A wire network of eight cells at flux 1/6 per square

· 1 2 3 4 ·
5 2 2 3 6 6
7 2 2 2 8 ·

Equal digits mark the unit squares of one cell, and thin wires follow the cells' outlines. With f = 1/6 flux quanta per square, bound the lowest eigenvalue λ of (−i d/ds − a)², where a is the vector potential along a wire and junctions are Kirchhoff. In a superconductor, λ sets the Little–Parks shift of Tc.

Bounds are rounded outwards (lower ones down, upper ones up). Percentages come from the printed bounds.

From the picture's lower left corner, the junctions are at A(2, 3), B(3, 3), C(4, 3), D(1, 2), E(4, 2), F(5, 2), G(0, 1), H(1, 1), I(4, 1), J(5, 1), K(1, 0), L(4, 0). A ring of length P whose flux is δ from an integer costs at least (2πδ/P)². Share out each wire's kinetic energy among rings:

cells enclosed | wires | P | flux | level | share | share×level ≥
1 | AD AD′ | 4 | 1/6 | π²/144 | 1/2 | 0.0342
4 | CE CF EF | 4 | 1/6 | π²/144 | 1/6 | 0.0114
5 | DG DH GH | 4 | 1/6 | π²/144 | 1/2 | 0.0342
7 | GH GK HK | 4 | 1/6 | π²/144 | 1/2 | 0.0342
8 | IJ IL JL | 4 | 1/6 | π²/144 | 1/6 | 0.0114
3, 4 | BC BI CF EF EI | 8 | 1/2 | π²/64 | 1/6 | 0.0257
3, 6 | BC BI CE EF FJ IJ | 10 | 2/3 | π²/225 | 1/6 | 0.0073
4, 6 | CE CF EI FJ IJ | 8 | 1/2 | π²/64 | 1/6 | 0.0257
6, 8 | EF EI FJ IL JL | 8 | 1/2 | π²/64 | 1/6 | 0.0257
1, 2, 3 | AB AD′ BC CE DH EI HK IL KL | 12 | 3/2 | π²/144 | 1/3 | 0.0228
2, 3, 8 | AB AD BC CE DH EI HK IJ JL KL | 14 | 3/2 | π²/196 | 1/6 | 0.0083
1, 2, 5, 7 | AB AD′ BI DG GK IL KL | 14 | 3/2 | π²/196 | 1/6 | 0.0083
2, 5, 7, 8 | AB AD BI DG GK IJ JL KL | 16 | 3/2 | π²/256 | 1/3 | 0.0128

No wire's shares may exceed 1 in all, and each wire collects share×level from every ring through it. The phase θ is for later.

wire | cells beside it | ℓ | θ = 2πf∫x dy | share used | cost per probability
AB | 2 | 1 | 0 | 1 | 0.0228 + 0.0083 + 0.0083 + 0.0128 = 0.0522
AD | 1, 2 | 2 | −2π/3 | 1 | 0.0342 + 0.0083 + 0.0128 = 0.0553
AD′ | 1 | 2 | −π/3 | 1 | 0.0342 + 0.0228 + 0.0083 = 0.0653
BC | 3 | 1 | 0 | 5/6 | 0.0257 + 0.0073 + 0.0228 + 0.0083 = 0.0641
BI | 2, 3 | 3 | −2π | 5/6 | 0.0257 + 0.0073 + 0.0083 + 0.0128 = 0.0541
CE | 3, 4 | 1 | −4π/3 | 1 | 0.0114 + 0.0073 + 0.0257 + 0.0228 + 0.0083 = 0.0755
CF | 4 | 2 | −5π/3 | 1/2 | 0.0114 + 0.0257 + 0.0257 = 0.0628
DG | 5 | 2 | 0 | 1 | 0.0342 + 0.0083 + 0.0128 = 0.0553
DH | 2, 5 | 1 | −π/3 | 1 | 0.0342 + 0.0228 + 0.0083 = 0.0653
EF | 4, 6 | 1 | 0 | 2/3 | 0.0114 + 0.0257 + 0.0073 + 0.0257 = 0.0701
EI | 3, 6 | 1 | −4π/3 | 1 | 0.0257 + 0.0257 + 0.0257 + 0.0228 + 0.0083 = 0.1082
FJ | 6 | 3 | −2π | 1/2 | 0.0073 + 0.0257 + 0.0257 = 0.0587
GH | 5, 7 | 1 | 0 | 1 | 0.0342 + 0.0342 = 0.0684
GK | 7 | 2 | 0 | 1 | 0.0342 + 0.0083 + 0.0128 = 0.0553
HK | 2, 7 | 1 | −π/3 | 1 | 0.0342 + 0.0228 + 0.0083 = 0.0653
IJ | 6, 8 | 1 | 0 | 1 | 0.0114 + 0.0073 + 0.0257 + 0.0083 + 0.0128 = 0.0655
IL | 2, 8 | 1 | −4π/3 | 5/6 | 0.0114 + 0.0257 + 0.0228 + 0.0083 = 0.0682
JL | 8 | 2 | −5π/3 | 5/6 | 0.0114 + 0.0257 + 0.0083 + 0.0128 = 0.0582
KL | 2 | 3 | 0 | 1 | 0.0228 + 0.0083 + 0.0083 + 0.0128 = 0.0522

The cheapest wire bounds the whole, so λ ≥ 0.0522, set by AB and KL. From above, London's trial state has constant modulus. If its phase winds (0, 1, 1, 0, 0, 0, 0, 0) times around the cells, its loop currents 2πj obey Kirchhoff's equations, with lengths as resistances and winding − flux as the source:

4j₁ − 2j₂ = −1/6
−2j₁ + 12j₂ − 3j₃ − j₅ − j₇ − j₈ = 1 − 1
−3j₂ + 6j₃ − j₄ − j₆ = 1 − 1/3
−j₃ + 4j₄ − j₆ = −1/6
−j₂ + 4j₅ − j₇ = −1/6
−j₃ − j₄ + 6j₆ − j₈ = −1/3
−j₂ − j₅ + 4j₇ = −1/6
−j₂ − j₆ + 4j₈ = −1/6

Thus j ≈ (−0.039184, 0.004965, 0.099797, −0.029930, −0.053900, −0.052851, −0.053900, −0.053638), and Σj×(right side) ≈ 0.12257. Times 4π², over the total length 31, this gives λ ≤ 0.1561. The windings (0, 1, 0, 0, 0, 1, 0, 0) give the next-lowest value, 0.1608.

Solving on each wire gives an exact count. The levels below k² number Σ⌊kℓ/π⌋ plus the negative pivots of the Hermitian matrix with diagonal Σ cot kℓ and off-diagonals −Σexp(iθ)/sin kℓ.

Here every kℓ is below π, so only the pivots count.

k | pivots, A to L | count
0.3306 | 5.48, 4.75, 5.12, 4.58, 6.80, 2.30, 4.88, 3.63, 6.91, 3.31, 0.666, 0.00012 | 0
0.3307 | 5.48, 4.75, 5.11, 4.58, 6.80, 2.30, 4.88, 3.63, 6.91, 3.31, 0.664, −0.0087 | 1

The count gives 0.109296 ≤ λ ≤ 0.109363. The rings reach 48% of that upper bound, and London's exceeds it by 43%.

The three methods at this and other fields:

flux f | rings' bound, best shares | λ | London's bound | windings
1/20 | 0.0226 | 0.0418 to 0.0419 | 0.0444 | (0, 0, 0, 0, 0, 0, 0, 0)
1/10 | 0.0246 | 0.0472 to 0.0473 | 0.0523 | (0, 1, 0, 0, 0, 0, 0, 0)
1/6 | 0.0541 | 0.109296 to 0.109363 | 0.157 | (0, 1, 1, 0, 0, 0, 0, 0)
1/5 | 0.0382 | 0.144 to 0.145 | 0.176 | (0, 2, 0, 0, 0, 1, 0, 0)
3/10 | 0.0405 | 0.186 to 0.187 | 0.211 | (0, 2, 1, 0, 0, 1, 0, 0)
2/5 | 0.0419 | 0.191 to 0.192 | 0.293 | (0, 3, 1, 0, 0, 1, 0, 0)
1/2 | 0.0655 | 0.230 to 0.231 | 0.376 | (0, 3, 1, 0, 0, 1, 1, 1)